Weighted cluster bounds for the t–J model on a chain with four-rings and four sites per cell at n = 1/2

Spin-½ electrons move on an infinite one-dimensional lattice with sites A, B, C and D in each cell, and the operators c are projected so that no site is doubly occupied. Each cell's bonds, with the far end's cell offset in brackets, are of three types:
  α: A–B, A–C
  β: B–D, C–D
  γ: C–D(1), D–B(1)
Coordination numbers are 2 for A, 3 for B and C, and 4 for D.

  H = Σ_bonds [−t T_ij + J(S_i·S_j − (1/4) n_i n_j)],

with T_ij = Σ_σ (c†_iσ c_jσ + h.c.), n_i = n_i↑ + n_i↓ and S_i the spin at i. Here t = 1 and J = 0.3. There are n = 1/2 electrons per site, or 2 per cell, and e is the ground-state energy per site. How well do clusters of 2 to 10 sites bound e from below?

Bounds are rounded outwards (lower ones down, upper ones up), and a tiny safety margin can shift even round values. Unless stated otherwise, gaps and percentages come from the printed numbers.

Single bonds. First write H as a sum of two-site operators h.
  α, 2 per cell (1 = A, 2 = B): h = −T_12 + 0.3 S_1·S_2 − 0.075 n_1 n_2. With N = 0 to 2 electrons the lowest levels are 0, −1 and −0.3.
  β, 2 per cell (1 = B, 2 = D): the same h as α.
  γ, 2 per cell (1 = C, 2 = D): the same h as α.
The minima add, so e ≥ [2 × (−1) + 2 × (−1) + 2 × (−1)]/4 = −1.5000.

Upper bounds come from trial states. Uncorrelated sites, filled at random, have energy −9/320. A Fermi sea with one fixed spin direction on each site (a net spin of 0.25 per site) gives e ≤ −0.7155. Matrix-product states of bond dimension 16, 40 and 100 give e ≤ −0.8333, −0.8398 and −0.8405. A gap is the distance from a lower bound to −0.8405, relative to the energy −9/320 + 0.8405 ≈ 0.8124 gained over the uncorrelated sites.

Anderson's clusters. Averaging a ground state over the lattice's symmetries keeps its energy and gives equivalent terms equal means. The equivalent sites are B ~ C. So if a cluster operator h has the same total coefficient, for each type of term, as one cell of H − μ Σ n_i, then 4e − 2μ = ⟨h⟩, which is at least the lowest level λ of h over all sectors of particle number and Sᶻ. Each bound has its own best μ, and a cluster's means refer to a mixture of the lowest states of h with the right density. Several clusters (I, II, …) may share h, and then their λ add. In equal sharing, each of them counts once for every symmetric copy that it has per cell. The table gives the lower bound on e when each total is shared equally, and when the shares are optimized. Sites are named by position, so B1 is site B of cell 1.
row | sites | shape | bonds | largest sector | equal weights | optimized | gap | seconds
(a) | A0 B0 D0; C0 D0 B1 | path; path | 1α 1β; 1β 1γ | 6 | −1.1684 | −1.1650 | 40% | 0.1
(b) | A0 B0 D0; A0 C0 D1 | path; path | 1α 1β; 1α 1γ | 6 | −1.1649 | −1.1649 | 40% | <0.1
(c) | A0 C0 D0 B1 | path | 1α 1β 1γ | 12 | −1.1665 | −1.1650 | 40% | <0.1
(d) | A0 C0 D0 D1 | star | 1α 1β 1γ | 12 | −1.0760 | −1.0760 | 29% | <0.1
(e) | A0 B0 C0 D0 B1 | 4-ring, one dangling site | 2α 2β 1γ | 30 | −1.0248 | −1.0246 | 23% | <0.1
(f) | A0 B0 C0 D0 D1 | 4-ring, one dangling site | 2α 2β 1γ | 30 | −1.0248 | −0.9918 | 19% | 0.1
(g) | A0 B0 C0 D0 B1 D1 | two 4-rings | 2α 3β 2γ | 90 | −0.9657 | −0.9134 | 9.0% | 0.2
(h) | D0 A1 B1 C1 D1 D2 | 4-ring, two dangling sites | 2α 2β 2γ | 90 | −0.9791 | −0.9788 | 17% | 0.1
(i) | A0 B0 C0 D0 A1 B1 D1 | two 4-rings, one dangling site | 3α 3β 2γ | 210 | −0.9268 | −0.9059 | 8.1% | 0.5
(j) | C0 D0 A1 B1 C1 D1 B2 | two 4-rings, one dangling site | 2α 3β 3γ | 210 | −0.9211 | −0.8882 | 5.9% | 0.5
(k) | A0 B0 C0 D0 A1 B1 C1 D1 | three 4-rings | 4α 4β 2γ | 560 | −0.9316 | −0.8925 | 6.4% | 0.5
(l) | C0 D0 A1 B1 C1 D1 B2 D2 | three 4-rings | 2α 4β 4γ | 560 | −0.9173 | −0.8769 | 4.5% | 0.5
(m) | A0 B0 C0 D0 A1 B1 C1 D1 B2 | three 4-rings, one dangling site | 4α 4β 3γ | 1680 | −0.9019 | −0.8737 | 4.1% | 2
(n) | A0 C0 D0 A1 B1 C1 D1 B2 D2 | three 4-rings, one dangling site | 3α 4β 4γ | 1680 | −0.9053 | −0.8703 | 3.7% | 2
(o) | A0 B0 C0 D0 A1 B1 C1 D1 B2 D2 | four 4-rings | 4α 5β 4γ | 4200 | −0.9073 | −0.8657 | 3.1% | 20
(p) | C0 A1 B1 C1 D1 A2 B2 C2 D2 B3 | three 4-rings, two dangling sites | 4α 4β 4γ | 4200 | −0.8936 | −0.8693 | 3.5% | 6
With equal weights (c), (k) and (o) each lose to some smaller cluster. Optimized, (j) with 7 sites beats every equal-weight row.

Number the sites as listed, from 1. Row (a) has bonds α 12, β 23 in I and β 12, γ 23 in II. Its optimized weights, at μ = −0.44, round to
  h on I = −2 T_12 − T_23 + 0.6 S_1·S_2 + 0.3 S_2·S_3 − 0.15 n_1 n_2 − 0.08 n_2 n_3 + 0.44 n_1 + 0.48 n_2 + 0.11 n_3.
  h on II = −T_12 − 2 T_23 + 0.3 S_1·S_2 + 0.6 S_2·S_3 − 0.07 n_1 n_2 − 0.15 n_2 n_3 + 0.17 n_1 + 0.23 n_3 + 0.33 n_2.
With 0, 1, 2, … electrons the lowest levels are about 0.00, −1.814, −1.819, 0.32 on I; 0.00, −1.963, −1.964, 0.03 on II. The proved minima give e ≥ [−1.8189 − 1.9640 − 0.44 × 2]/4 ≥ −1.1658. A separate certificate, not shown, has less rounded coefficients, and its own minima over all particle numbers give −1.1650.

Row (f) has bonds α 12 13, β 24 34, γ 35. Its optimized weights, at μ = −0.03, round to
  h = −0.47 T_12 − 1.53 T_13 − 0.48 T_24 − 1.52 T_34 − 2 T_35 + 0.43 S_1·S_2 + 0.17 S_1·S_3 + 0.4 S_2·S_4 + 0.2 S_3·S_4 + 0.6 S_3·S_5 − 0.12 n_1 n_2 − 0.03 n_1 n_3 − 0.14 n_2 n_4 − 0.01 n_3 n_4 − 0.15 n_3 n_5 + 0.03 n_1 + 0.07 n_2 − 0.01 n_3 − 0.08 n_4 + 0.11 n_5.
The levels are about 0.00, −2.97, −3.907, −3.907, −3.61, −1.22. The proved minimum gives e ≥ [−3.9074 − 0.03 × 2]/4 ≥ −0.9919. A separate certificate with less rounded coefficients gives −0.9918.

Row (h) has bonds α 23 24, β 35 45, γ 13 46. Its optimized weights, at μ = −0.02, round to
  h = −2(T_23 + T_24)/2 − 2(T_35 + T_45)/2 − 2(T_13 + T_46)/2 + 0.6(S_2·S_3 + S_2·S_4)/2 + 0.6(S_3·S_5 + S_4·S_5)/2 + 0.6(S_1·S_3 + S_4·S_6)/2 − 0.15(n_2 n_3 + n_2 n_4)/2 − 0.15(n_3 n_5 + n_4 n_5)/2 − 0.15(n_1 n_3 + n_4 n_6)/2 + 0.02 n_2 + 0.04(n_3 + n_4)/2 + 0.08(n_1 + n_6)/2 − 0.06 n_5.
The levels are about 0.00, −2.23, −3.62, −3.875, −3.69, −2.64, −1.11. The proved minimum gives e ≥ [−3.8751 − 0.02 × 2]/4 ≥ −0.9788.

Row (l) has bonds α 34 35, β 12 46 56 78, γ 16 24 58 67. In its certificate, at μ = −0.07, h is the sum over rows of the coefficient times the average of the operators.
operators | equal share | mean at equal shares (uncertified) | optimized coefficient, rounded
T_ij on β bonds, total −2:
  T_12, T_78 | 1/2 | 0.78 | −0.26
  T_46, T_56 | 1/2 | 0.44 | −1.74
T_ij on γ bonds, total −2:
  T_16, T_67 | 1/2 | 0.49 | −1.16
  T_24, T_58 | 1/2 | 0.46 | −0.84
S_i·S_j on β bonds, total 0.6:
  S_1·S_2, S_7·S_8 | 1/2 | −0.04 | 0.26
  S_4·S_6, S_5·S_6 | 1/2 | −0.06 | 0.34
n_i n_j on β bonds, total −0.15:
  n_1 n_2, n_7 n_8 | 1/2 | 0.10 | −0.03
  n_4 n_6, n_5 n_6 | 1/2 | 0.20 | −0.12
S_i·S_j on γ bonds, total 0.6:
  S_1·S_6, S_6·S_7 | 1/2 | −0.06 | 0.33
  S_2·S_4, S_5·S_8 | 1/2 | −0.01 | 0.27
n_i n_j on γ bonds, total −0.15:
  n_1 n_6, n_6 n_7 | 1/2 | 0.19 | −0.09
  n_2 n_4, n_5 n_8 | 1/2 | 0.20 | −0.06
n_i on B and C, total 0.14:
  n_1, n_7 | 1/2 | 0.49 | 0.12
  n_4, n_5 | 1/2 | 0.51 | 0.02
n_i on D, total 0.07:
  n_2, n_8 | 2/3 | 0.50 | 0.01
  n_6 | 1/3 | 0.51 | 0.06
The terms that leave no choice add −2(T_34 + T_35)/2 + 0.6(S_3·S_4 + S_3·S_5)/2 − 0.15(n_3 n_4 + n_3 n_5)/2 + 0.07 n_3.
The levels are about 0.00, −1.97, −3.11, −3.30, −3.368, −3.364, −3.25, −2.21, −0.94. The proved minimum gives e ≥ [−3.3678 − 0.07 × 2]/4 ≥ −0.8770. A separate certificate with less rounded coefficients gives −0.8769. Equal weights let ⟨T_12⟩ exceed ⟨T_46⟩ by 0.34, and the optimum brings both to about 0.51.

Reweighting (l) gains 0.0404, or 53% of its gap at equal weights. By the unrounded bounds of separate runs, reweighting only T_ij gives 98% of that gain, only n_i n_j gives 18%, only S_i·S_j gives 3% and only n_i gives under 1%. Reweighting all but T_ij gives 60%, all but n_i n_j gives over 99%, all but S_i·S_j gives over 99% and all but n_i gives over 99%.

The gap 0.0364 of (l) splits among the terms of H by the difference of their uncertified means:
term | coefficient per site | mean in the bound | in the best trial state | part of the gap
T_ij on α bonds | −0.5 | 0.647 | 0.645 | 0.001
T_ij on β bonds | −0.5 | 0.511 | 0.574 | −0.032
T_ij on γ bonds | −0.5 | 0.505 | 0.366 | 0.070
S_i·S_j on α bonds | 0.15 | −0.069 | −0.079 | −0.002
n_i n_j on α bonds | −0.0375 | 0.152 | 0.155 | −0.0001
S_i·S_j on β bonds | 0.15 | −0.064 | −0.085 | −0.003
n_i n_j on β bonds | −0.0375 | 0.196 | 0.177 | 0.001
S_i·S_j on γ bonds | 0.15 | −0.034 | −0.018 | 0.002
n_i n_j on γ bonds | −0.0375 | 0.195 | 0.216 | −0.001

Result: −0.8657 ≤ e ≤ −0.8405, a gap of 3.1%. The lower bound comes from row (o), by a separate certificate that is not shown. The best mean-field energy found, −0.7155, is too high by 0.1250 to 0.1502.